Freezing one spin at a time: a lower bound for isoquinoline in the Hubbard model

The molecule is C₉H₇N, with the SMILES c1ccc2cnccc2c1. Its 10 heavy atoms, numbered in that order, have one π orbital each, and the 11 bonds are 1–2–…–10, 1–10 and 4–9. The Hamiltonian is H = −t Σ hᵢⱼ + Σ εᵢnᵢ + U Σ nᵢ↑nᵢ↓, where hᵢⱼ = Σσ (c†ᵢσ cⱼσ + h.c.) hops along a bond. Here t = 1 and U = 4, so energies are in units of t. The site energy εᵢ is −0.5 on nitrogen 6, and 0 elsewhere.

We bound E₀, the lowest energy of this finite lattice model with 10 π electrons, from below using only 10×10 matrices.

Bounds are rounded outwards (lower ones down, upper ones up), unless marked “about”. Gaps and percentages come from the printed numbers.

The Hückel levels are −2.340, −1.733, −1.319, −1.078, −0.646, 0.576, 0.920, 1.290, 1.549 and 2.282, so 10 free electrons close a shell below a gap of 1.222. Minimizing the one-body part and the interaction separately gives about −14.23. From above, the best determinant found, which breaks spin symmetry with |n↑ − n↓| up to 0.77, gives −5.628 and a Lanczos vector of spin 0 over 63,504 determinants gives E₀ ≤ −6.894, a correlation energy of 1.266.

Every multiplet has a state with five electrons of each spin. Write H = H↑ + H↓, where H↑ has the up spins' one-body terms and half of the interaction. The down electrons don't move in H↑ (a Falicov–Kimball model), so its minimum is found by freezing them on five atoms, raising those by 2, and filling the lowest five levels. H↓ has the same minimum. There are 252 patterns, and all were bounded in interval arithmetic in 0.02 s. These are the lowest eight and the highest two. A bond is cut if just one of its ends holds a frozen electron.

frozen on | equivalent patterns | bonds cut | moving electrons there | energy ≥
{1, 3, 5, 7, 9} | 1 | 11 | 0.92 | −4.0607
{2, 5, 7, 9, 10} | 1 | 9 | 1.01 | −3.7863
{1, 3, 5, 8, 9} | 1 | 9 | 1.01 | −3.7813
{1, 2, 5, 7, 9} | 1 | 9 | 1.03 | −3.7790
{3, 5, 7, 9, 10} | 1 | 9 | 1.02 | −3.7766
{2, 4, 5, 7, 10} | 1 | 9 | 1.01 | −3.7763
{2, 4, 5, 8, 10} | 1 | 9 | 1.00 | −3.7602
{2, 4, 6, 8, 10} | 1 | 11 | 1.00 | −3.7515
{4, 5, 6, 7, 8} | 1 | 3 | 1.61 | −2.7155
{5, 6, 7, 8, 9} | 1 | 3 | 1.67 | −2.6755

With {1, 3, 5, 7, 9} frozen, the filled levels are −1.575, −1.091, −0.669, −0.518 and −0.208, and the next is 2.170. No pattern cuts more than its 11 bonds. Before rounding, the filled levels add up to the table's first energy, so E₀ ≥ 2×(−4.0607) = −8.1214. That closes 83% of the distance from −14.23 to the upper bound and leaves 97% of the correlation energy.

Nothing yet makes the frozen and the moving electrons share one density, as the two spins do at Sᶻ = 0 in any multiplet. Adding Σ wᵢ(nᵢ↑ − nᵢ↓) to H↑ and subtracting it from H↓ leaves H unchanged, and keeps the halves mirror images. A moving electron now pays wᵢ and a frozen one −wᵢ. The table gives densities per spin and atom for the pattern above, each rounded on its own, and tuned values of w, with w₁ = 0.

atom | frozen | moving | trial state | w
1 | 1 | 0.19 | 0.50 | 0
2 | 0 | 0.81 | 0.50 | −0.04
3 | 1 | 0.18 | 0.50 | 0.01
4 | 0 | 0.78 | 0.50 | −0.03
5 | 1 | 0.16 | 0.49 | 0.03
6 | 0 | 0.85 | 0.53 | 0.39
7 | 1 | 0.17 | 0.49 | 0
8 | 0 | 0.82 | 0.50 | −0.05
9 | 1 | 0.22 | 0.50 | −0.01
10 | 0 | 0.82 | 0.50 | −0.05

lowest patterns now | bonds cut | filled levels' sum ≥ | Σw over the pattern | energy ≥
{1, 3, 5, 6, 9} | 9 | −3.4791 | 0.42 | −3.8991
{1, 3, 5, 7, 9} | 11 | −3.8683 | 0.03 | −3.8983
{1, 3, 6, 7, 9} | 9 | −3.5051 | 0.39 | −3.8951
{2, 4, 6, 8, 10} | 11 | −3.6734 | 0.22 | −3.8934
{1, 3, 6, 8, 9} | 9 | −3.4793 | 0.34 | −3.8193
{1, 3, 4, 6, 8} | 9 | −3.4682 | 0.32 | −3.7882

So E₀ ≥ 2×(−3.8991) = −7.7982, and the gap shrinks by 26%, to 71% of the correlation energy. For other U and electron numbers N the same steps give:

U | N | a lowest pattern at w = 0 | bonds cut | E₀ ≥ | with tuned w | E₀ ≤ (determinant)
−4 | 10 | {2, 4, 6, 8, 10} | 11 | −28.122 | −27.826 | −26.013
0.5 | 10 | {1, 3, 5, 7, 9} | 11 | −13.105 | −13.050 | −12.977
2 | 10 | {1, 3, 5, 7, 9} | 11 | −10.446 | −10.239 | −9.216
8 | 10 | {1, 3, 5, 7, 9} | 11 | −5.601 | −5.184 | −3.198
16 | 10 | {1, 3, 5, 7, 9} | 11 | −3.590 | −3.123 | −1.868
4 | 8 | {5, 7, 8, 10} | 6 | −9.737 | −9.193 | −7.080
4 | 12 | {1, 2, 4, 7, 9, 10} | 6 | −1.836 | −1.379 | 0.707